Second-order bounds on the P–N midpoint density in HPN⁻

HPN⁻ lies in the yz plane, with z pointing from P to N and H on the +y side. It has P–H = 1.63 Å, P–N = 1.55 Å and ∠HPN = 113°. Ĥ is the Coulomb Hamiltonian of 12 electrons (12 more are frozen) in 9 orbitals: 6a′² 7a′² 8a′² 9a′² 2a″² 10a′² of Hartree–Fock (RHF) in aug-cc-pVDZ, and the 3 virtual combinations closest to the STO-3G space. Its rounded integrals define a finite-basis problem, not the continuum one. Energies are in Eh, with totals counted from E(RHF) = −395.703 Eh. The Fock levels are 6a′ −0.853 (66% on N), 7a′ −0.458 (56% on P), 8a′ −0.272 (51% on N), 9a′ −0.213 (60% on N), 2a″ −0.161 (57% on P), 10a′ −0.092 (50% on N), 3a″ 0.424 (56% on N), 11a′ 0.574 (58% on P) and 12a′ 0.808 (62% on P). Percentages are uncertified weights of orbitals on atoms and, below, of vectors in excitations i → a of the RHF determinant (only the largest are listed).

ψ is the lowest of 1316 ¹A′ states (in Cs), and A is the P–N midpoint density, the density of all electrons halfway between those nuclei (in a₀⁻³). Operators are projected on these states. Enclose ⟨A⟩ in ψ with a width quadratic in the error of the trial states φ: the normalized Møller–Plesset wavefunctions through a given order. A sharp floor under the second level may be used. Bounds are rounded outwards. Widths are taken from the printed bounds; other table entries, intermediate steps and diagnostics use unrounded values.

As exceptions, shares of the width and ratios quoted in the text come from the printed numbers. The bound s on the sine of φ's angle to ψ is rounded up.

The one-electron matrix of A has the rounded eigenvalues 0 (×8), 0.1265, and the frozen electrons add 0.0043. Filling the unrounded ones from either end with 6 pairs gives A₋ = 0.004 ≤ A ≤ A₊ = 0.258. The second ¹A′ level (54% 2a″ → 3a″), rounded down, is β = 0.229. A verified Cholesky factorization of Ĥ − β plus a rank-one term proves that only ψ lies below it (this step needs the whole matrix, and is not timed below). Let E and a be the means in φ, r = (Ĥ − E)φ, σ = ‖r‖ and f = (A − a)φ. By Temple and Eckart, the sine of φ's angle to ψ is at most s = σ/√(σ² + (β − E)²).

For x ⊥ φ, subtracting [Ĥ, |x⟩⟨φ| − |φ⟩⟨x|] from A leaves ⟨A⟩ unchanged since ψ is an eigenstate (the hypervirial theorem). In φ, the mean becomes a′ = a − 2⟨r, x⟩ and the spread ρ = ‖f − Kx‖, where K is Ĥ − E projected off φ. Splitting ψ along and across φ then puts ⟨A⟩ between a′ ∓ 2sρ + s²(A∓ − a′ ∓ 2σ‖x‖), and solving Kx ≈ f removes the term linear in s.

Order 4 has E = −0.0917 and σ = 0.01604, so s = 0.01604/√(0.01604² + 0.3207²) ≈ 0.0500. It has a = 0.247658, ‖f‖ = 0.03482 and ⟨r, f⟩ = 5.08×10⁻⁵. On f, K has mean 1.3682 and root mean square 1.4857, so the best multiple is x = (1.3682/1.4857²) f = 0.620 f, with ρ = 0.03482×√(1 − (1.3682/1.4857)²) ≈ 0.0136. With x minimizing ρ among m vectors f, Kf, …:
m | ms | ρ | ‖x‖ | a′ | 2sρ | lower | upper
0 | – | 0.0348 | 0 | 0.247658 | 0.00348 | 0.2435 | 0.2512
1 | 9 | 0.0136 | 0.0216 | 0.247595 | 0.00136 | 0.2456 | 0.2490
2 | 35 | 0.00691 | 0.0292 | 0.247600 | 0.000690 | 0.2463 | 0.2484
4 | 63 | 0.00279 | 0.0348 | 0.247612 | 0.000279 | 0.2467 | 0.2480
8 | 97 | 0.000374 | 0.0372 | 0.247621 | 3.74×10⁻⁵ | 0.24697 | 0.24769
16 | 140 | 7.48×10⁻⁶ | 0.0373 | 0.247627 | 7.47×10⁻⁷ | 0.24701 | 0.24766

At m = 8 the bounds are 0.247621 − 3.74×10⁻⁵ − 0.00249×(0.2436 + 0.0012) and 0.247621 + 3.74×10⁻⁵ + 0.00249×(0.0104 + 0.0012). The two terms in ρ are then 10% of the width, against 90% at m = 0. The last x is 20% 9a′ → 12a′, 17% 6a′ → 12a′ and 17% 8a′ → 12a′, and its largest contributions to a′ − a are 4.1×10⁻⁵ (2a″ → 3a″), −1.5×10⁻⁵ (8a′ → 12a′) and −1.3×10⁻⁵ (9a′ 2a″ → 3a″ 11a′).

Diagonalization gives 0.2476221, from which these errors are counted. Each row uses the first m within 15% of its best width (before clipping to A's range), and the last column divides its width by 0.00206, the distance from RHF's 0.24968 to the uncertified true 0.24762 (A₋ or A₊ marks a bound no better than that):
φ | dimension | σ | s | error of a | of the last a′ | width at m = 0 | m used | lower | upper | relative width
RHF | 1 | 0.359 | 0.844 | 0.0021 | 0.0030 | 0.24 | 1 | 0.04 | A₊ | 110
order 1 | 106 | 0.132 | 0.393 | 6.0×10⁻⁶ | 0.00036 | 0.075 | 4 | 0.206 | 0.254 | 23
order 2 | 891 | 0.0592 | 0.183 | 2.6×10⁻⁶ | 8.4×10⁻⁵ | 0.032 | 8 | 0.2392 | 0.2484 | 4.5
order 3 | 1316 | 0.0301 | 0.0937 | −4.7×10⁻⁵ | 2.1×10⁻⁵ | 0.017 | 8 | 0.2453 | 0.2479 | 1.3
order 4 | 1316 | 0.0160 | 0.0500 | 3.6×10⁻⁵ | 5.0×10⁻⁶ | 0.0077 | 8 | 0.24697 | 0.24769 | 0.35
order 6 | 1316 | 0.00460 | 0.0144 | 1.7×10⁻⁵ | 3.0×10⁻⁷ | 0.0022 | 16 | 0.247572 | 0.247625 | 0.026
order 8 | 1316 | 0.00128 | 0.00401 | 6.0×10⁻⁶ | 1.7×10⁻⁸ | 0.00057 | 16 | 0.2476181 | 0.2476224 | 0.0021

From order 1 to order 8, s falls 98-fold, the plain width 130-fold and the corrected one 11000-fold. The RHF value, 0.24967952, is first excluded by order 2, and order 8 proves that correlation in this space lowers ⟨A⟩ by 0.0020571 to 0.0020615 a₀⁻³. Of the uncertified shift, −0.00206, changes of occupation (chiefly 2a″ −0.072, 10a′ −0.027, 3a″ +0.080, 11a′ +0.048 and 12a′ +0.028) supply −0.00156. The other −0.00050 is off-diagonal, A_pq times the density matrix, with its largest terms from 6a′–9a′ (2×0.0428×(−0.00827) ≈ −0.00071), 6a′–8a′ (2×0.0407×(−0.00428) ≈ −0.00035) and 8a′–12a′ (2×0.00912×0.0173 ≈ 0.00032).

Changing ∠HPN from 113°, with new orbitals, order 8 gives:
∠HPN | RHF | range | s | m | ρ | a′ | lower | upper
90° | 0.2511 | [0.004, 0.259] | 0.0036 | 16 | 8.4×10⁻⁶ | 0.2493575 | 0.2493543 | 0.2493577
120° | 0.249 | [0.004, 0.258] | 0.0045 | 16 | 6.3×10⁻⁶ | 0.2468443 | 0.2468394 | 0.2468446
140° | 0.2469 | [0.004, 0.26] | 0.0063 | 16 | 1.2×10⁻⁵ | 0.244831 | 0.244821 | 0.244832
160° | 0.2462 | [0.004, 0.263] | 0.0088 | 16 | 4.8×10⁻⁵ | 0.244966 | 0.244946 | 0.244969

So ⟨A⟩ is lower at 140° than at any other value shown.